Barta bounds for the even (0,0) level of charges 3 and 2 in a plane at R = 0.5

An electron in ℝ² has H = −½Δ − 3/r_A − 2/r_B in atomic units, with A and B fixed 0.5 apart. With ξ = (r_A+r_B)/0.5 and η = (r_B−r_A)/0.5, the even (0,0) state is f(ξ)g(η), where f has no node and g has no node. We enclose its energy E without any integral.

Bounds are rounded outwards (lower ones down, upper ones up). Gaps come from the printed bounds.

The atomic ψ = exp(−6r_A) has Hψ/ψ = −18 − 2/r_B, which has no floor. With both cusps, exp(−6r_A − 4r_B) has Hψ/ψ = −26 − 24cos θ, where AB subtends θ at the electron, so −50 ≤ E ≤ −2.

For E = −8p², 2r_Ar_B(H−E) acts on fg as the sum of
X = −(ξ²−1)∂² − ξ∂ + p²(ξ²−1) − 2.5ξ and Y = −(1−η²)∂² + η∂ + p²(1−η²) − 0.5η.
X's lowest eigenvalue α and Y's lowest β grow with p and cancel at this level, so α + β ≥ 0 at some p proves E ≥ −8p². By Barta's inequality they lie within the ranges of Xf/f and Yg/g for positive trial functions.

From below, take p = 1.7, t = (ξ−1)/(ξ+1) in [0,1), and f = (ξ+1)^(0.24) e^(−1.7ξ)h(t). Then Xf/f has the term (3.4×0.74 − 2.5)ξ ≥ 0.016, and the rest is −0.936 + 0.0624t − [t(1−t)²h″ + (0.5 − 8.32t + 1.02t²)h′]/h. Put h = exp(∫v dt) with v = −0.01. That makes the rest
−0.931 − 0.0209t + 0.0104t² − 0.0001t³,
which runs from −0.9310 at t = 0 to −0.9416 at 1. Adding the ξ term's 0.016, α ≥ −0.926.
Put g = exp(∫v dη) with v = 0.89 + 0.98η − 0.48η² + 0.06η³. Then Yg/g = 2.89 − 0.5η − 2.89η² − (1−η²)(1.7721 + 0.7844η + 0.286η² − 0.834η³ + 0.348η⁴ − 0.0576η⁵ + 0.0036η⁶) + η(0.89 + 0.98η − 0.48η² + 0.06η³)
= 1.1179 − 0.3944η − 0.4239η² + 1.1384η³ − 0.002η⁴ − 0.7764η⁵ + 0.3444η⁶ − 0.0576η⁷ + 0.0036η⁸,
whose turning and end values are 1.1300 at η = −1, 0.9352 at −0.81, 1.1731 at −0.24, 0.9278 at 0.64, 0.9502 at 0.98 and 0.9500 at 1. So β ≥ 0.927, α + β ≥ 0.001, and E ≥ −8(1.7)² ≥ −23.12. Here and below, coefficients are shown rounded, but each step and value uses the exact ones.

From above, take p = 1.675, and f = (ξ+1)^(0.246) e^(−1.675ξ)h(t). Then Xf/f has the term (3.35×0.746 − 2.5)ξ ≤ −0.0009, and the rest is −0.9471 + 0.0625t − [t(1−t)²h″ + (0.5 − 8.208t + 1.008t²)h′]/h. Put h = exp(∫v dt) with v = −0.008 − 0.001t. That makes the rest
−0.9431 − 0.0017t − 0.0020t² + 0.0020t³ − (1×10⁻⁵)t⁴ − (1×10⁻⁶)t⁵,
whose turning and end values are −0.9431 at t = 0, −0.9449 at 0.993 and −0.9449 at 1. Adding the ξ term's −0.0009, α ≤ −0.944.
Put g = exp(∫v dη) with v = 1.037 + 0.788η − 0.537η² + 0.155η³. Then Yg/g = 2.8056 − 0.5η − 2.8056η² − (1−η²)(1.8634 + 0.5603η − 0.0278η² − 0.5248η³ + 0.5326η⁴ − 0.1665η⁵ + 0.0240η⁶) + η(1.037 + 0.788η − 0.537η² + 0.155η³)
= 0.9423 − 0.0233η − 0.1265η² + 0.5482η³ − 0.4054η⁴ − 0.3584η⁵ + 0.5086η⁶ − 0.1665η⁷ + 0.0240η⁸,
whose turning and end values are 0.9430 at η = −1, 0.7229 at −0.80, 0.9431 at −0.06, 0.9348 at 0.31, 0.9423 at 0.78, 0.9418 at 0.91 and 0.9430 at 1. So β ≤ 0.944, α + β ≤ 0, and E ≤ −8(1.675)² ≤ −22.44.

At p = 1.7, α's floor −0.926 becomes −0.920 without the coefficient −0.01. At p = 1.7, β's floor 0.927 becomes 0.06 without the coefficient 0.89, −0.03 without the coefficient 0.98, 0.35 without the coefficient −0.48 and 0.890 without the coefficient 0.06. A floor can rise here because the certificate's numbers were rounded. Without (ξ+1)^(0.24), Xf/f would fall like −0.8ξ and give no bound.

Tuning p and the polynomials in the two exponents, of the listed degrees in t and η, gives these bounds on E. It starts from a fit to the finite-difference results below. The slack is how far the floors lie under α and β at the true p.
degrees | lower | upper | gap/(−E) | slack under α, β | time
0, 0 | −72.5 | −11.9 | 269% | 0.004, 1 | 9 ms
0, 1 | −50.1 | −21.0 | 129% | 0.004, 0.9 | 60 ms
1, 2 | −25.0 | −22.0 | 13% | 4×10⁻⁵, 0.2 | 0.1 s
1, 3 | −22.87 | −22.07 | 3.5% | 4×10⁻⁵, 0.02 | 90 ms
2, 4 | −22.82 | −22.46 | 1.6% | 1×10⁻⁶, 0.02 | 90 ms
3, 6 | −22.569 | −22.539 | 0.13% | <10⁻⁶, 0.001 | 0.1 s
4, 8 | −22.5587 | −22.5499 | 0.039% | <10⁻⁶, 0.0004 | 0.1 s

Finite differences, uncertified, give E ≈ −22.5543 and α = −β ≈ −0.9393. At degree 4, the best Yg/g touches its floor at −0.81 (weight 0.13), 0.65 (weight 0.42) and 1.00 (weight 0.45), the weights being the Lagrange multipliers of the search for the highest floor. As a distribution these have ⟨η⟩ = 0.62 and ⟨η²⟩ = 0.71, against the true 0.71 and 0.70.